Is there a complete gap above band 1 of an oblique lattice with plane group p2?

An atom in the infinite continuum has H = −∇² + V with

V = −0.8 cos x + 0.4 cos(2x − y).

The coordinates are the phases bᵢ·r of the cell's reciprocal basis, so ∇² = ∂x² + 0.5∂x∂y + 1.25∂y², with energies in units of ħ²b₁²/2m. Reciprocal vectors G = (h, j) have integer entries, and |G|² = h² + 0.5hj + 1.25j². Bound Δ = min E₂(k) − max E₁(k), over the whole Brillouin zone of the primitive cell. Γ is the point k = 0.

Bounds are rounded outwards (lower ones down, upper ones up), and squared distances are rounded up. Percentages and bounds on Δ come from the printed numbers, unless marked “before rounding” or “by slope”.

Term by term, V ≥ v = −(0.8×1 + 0.4×1) = −1.2. Treated as separate oscillators (uncertified), the wells give Δ ≈ 0.57.

well at (in units of π) | per primitive cell | V | curvatures κ | quanta √(2κ) | lowest level
(0, 1) | 1 | −1.20 | 0.163, 2.34 | 0.571, 2.16 | 0.17

Symmetry and time reversal leave 1/2 of the zone, a polygon with corners (5/38, −10/19), (−5/38, 10/19), (23/38, −8/19), (15/38, 8/19) and (15/38, −11/19), where |k|² ≤ 35/76. Plane waves up to a cutoff give upper bounds. On the rest H(k) ≥ d(G) = (|G| − |k|max)² − 1.2. If every d exceeds 0.9, subtracting Σ V|G⟩⟨G|V/(d − 0.9) over them (Schur) gives a lower matrix, whose levels below 0.9 are lower bounds at every k. Where a coarse search puts the edges, the two matrices give:

G² up to | waves | least d | E₁ at (1/2, −1/2) | E₂ at (0, 1/2)
4 | 11 | (√4.25 − 0.679)² − 1.2 ≈ 0.7 | ≤ 0.0572, no lower bound | ≤ 0.0690, no lower bound
7 | 23 | (√8.75 − 0.679)² − 1.2 ≈ 4.0 | [−0.0054, 0.0050] | [0.0573, 0.0600]
17 | 51 | (√18.25 − 0.679)² − 1.2 ≈ 11.7 | [−0.0007730, −0.0007685] | [0.0589497, 0.0589522]

With 51 waves, the symmetry points and corners show that Δ ≤ 0.059 + 0.0008 = 0.0598:

k | levels for V = 0 | E₁ | E₂
Γ | 0, 1 (×2) | [−0.2837, −0.2836] | [0.8125, 0.8126]
(1/2, 0) | 1/4 (×2) | [−0.2394, −0.2393] | [0.5193, 0.5194]
(0, 1/2) | 5/16 (×2) | [−0.0226, −0.0225] | [0.0589, 0.0590]
(1/2, −1/2) | 7/16 (×2) | [−0.0008, −0.0007] | [0.1006, 0.1007]
(5/38, −10/19) | 0.33 (×2) | [−0.0231, −0.0230] | [0.0700, 0.0701]
(23/38, −8/19) | 0.46 (×3) | [−0.0417, −0.0416] | [0.1463, 0.1464]

In between, use that H(k) − |k|² is affine in k. Cut the domain into six cells and freeze the lowest state of each centre. Its energy is at least E₁ and convex in k, so the corners prove E₁ ≤ 0.0831:

corners | top Ritz value there
(0, 0), (−5/38, 10/19), (15/38, 8/19) | −0.2586, 0.0560, 0.0798
(5/38, −10/19), (0, 0), (5/19, −1/19) | 0.0452, −0.2780, −0.2392
(5/38, −10/19), (23/38, −8/19), (5/19, −1/19) | 0.0831, 0.0356, −0.2531
(5/38, −10/19), (23/38, −8/19), (15/38, −11/19) | 0.0482, 0.0745, 0.0067
(5/19, −1/19), (0, 0), (15/38, 8/19) | −0.2589, −0.2345, 0.0430
(5/19, −1/19), (23/38, −8/19), (15/38, 8/19) | −0.2247, −0.0194, −0.0179

For E₂, cut the domain afresh, and in each cell add to the lower matrix a large multiple of the projector on the centre's lowest state. That has rank one, so the least eigenvalue μ is still at most E₂. For any point c, μ − |k − c|² is concave in k, so its least value at the corners bounds the whole cell. With rounded entries this gives E₂ ≥ −0.0756:

corners | μ there | c | squared distance to c | least difference
(0, 0), (−5/38, 10/19), (15/38, 8/19) | 0.7921, 0.0132, 0.1369 | (0.01, 0.5) | 0.3151, 0.0191, 0.1407 | −0.0059
(5/38, −10/19), (0, 0), (5/19, −1/19) | 0.0077, 0.8118, 0.6294 | (5/38, −10/19) | 0, 0.3290, 0.3290 | 0.0077
(5/38, −10/19), (23/38, −8/19), (5/19, −1/19) | 0.0111, 0.1439, 0.6462 | (0.25, −0.5) | 0.0165, 0.1481, 0.2533 | −0.0054
(5/38, −10/19), (23/38, −8/19), (15/38, −11/19) | 0.0623, 0.0972, 0.0981 | (0.34, −0.48) | 0.0510, 0.0826, 0.0126 | 0.0113
(5/19, −1/19), (0, 0), (15/38, 8/19) | 0.6466, 0.7839, 0.1337 | (15/38, 8/19) | 0.3290, 0.4606, 0 | 0.1337
(5/19, −1/19), (23/38, −8/19), (15/38, 8/19) | 0.6147, 0.1376, 0.1350 | (0.5, 0) | 0.0658, 0.2106, 0.2106 | −0.0756

Conversely, E₁ ≥ −0.0007730 at (1/2, −1/2) and E₂ ≤ 0.0589522 at (0, 1/2), so Δ ≤ 0.0597252. The slack is the distance to that, as a share of its size. Now bisect the worst cell repeatedly, each half keeping its parent's bound if that is better. Here the corner values and distances aren't rounded. For comparison, the last column uses only that √(E + 1.2) has slope at most 1 in k, with at least as many cells.

cells | max E₁ ≤ | min E₂ ≥ | Δ ≥ | slack | time | Δ ≥, by slope
3 + 3 | 0.1405 | −0.3222 | −0.4627 | 875% | 13 ms | −2.6154
6 + 6 | 0.0831 | −0.0743 | −0.1574 | 364% | 35 ms | −1.4518
24 + 24 | 0.0220 | 0.0309 | 0.0089 | 85% | 0.2 s | −0.5772
100 + 100 | −0.00035 | 0.05858 | 0.05893 | 1.3% | 0.8 s | −0.1309
400 + 400 | −0.0007685 | 0.0589497 | 0.0597182 | 0.012% | 3.4 s | 0.0096

So 0.0597182 ≤ Δ ≤ 0.0597252, and the gap is complete. Before rounding, the cutoff's uncertainty in the two levels behind the upper bound makes up nearly all of this interval. Discarding the cells whose bounds rule them out puts the maximum within 0.015 of (1/2, −1/2) and the minimum within 0.0054 of (0, 1/2), up to symmetry, so the gap is indirect. The oscillator estimate is about 9.5 times the gap.

The same proof at other depths gives:

V scaled by | max E₁ | min E₂ | Δ
0.25 | [0.3903, 0.3909] | [0.2913, 0.2916] | [−0.0996, −0.0987]
0.5 | [0.2837, 0.2838] | [0.2358, 0.2359] | [−0.0480, −0.0478]
0.75 | [0.1497, 0.1498] | [0.1558, 0.1559] | [0.0060, 0.0062]
1 | [−0.0007730, −0.0007685] | [0.0589497, 0.0589522] | [0.0597182, 0.0597252]

The gap opens between 0.5 and 0.75 times this depth.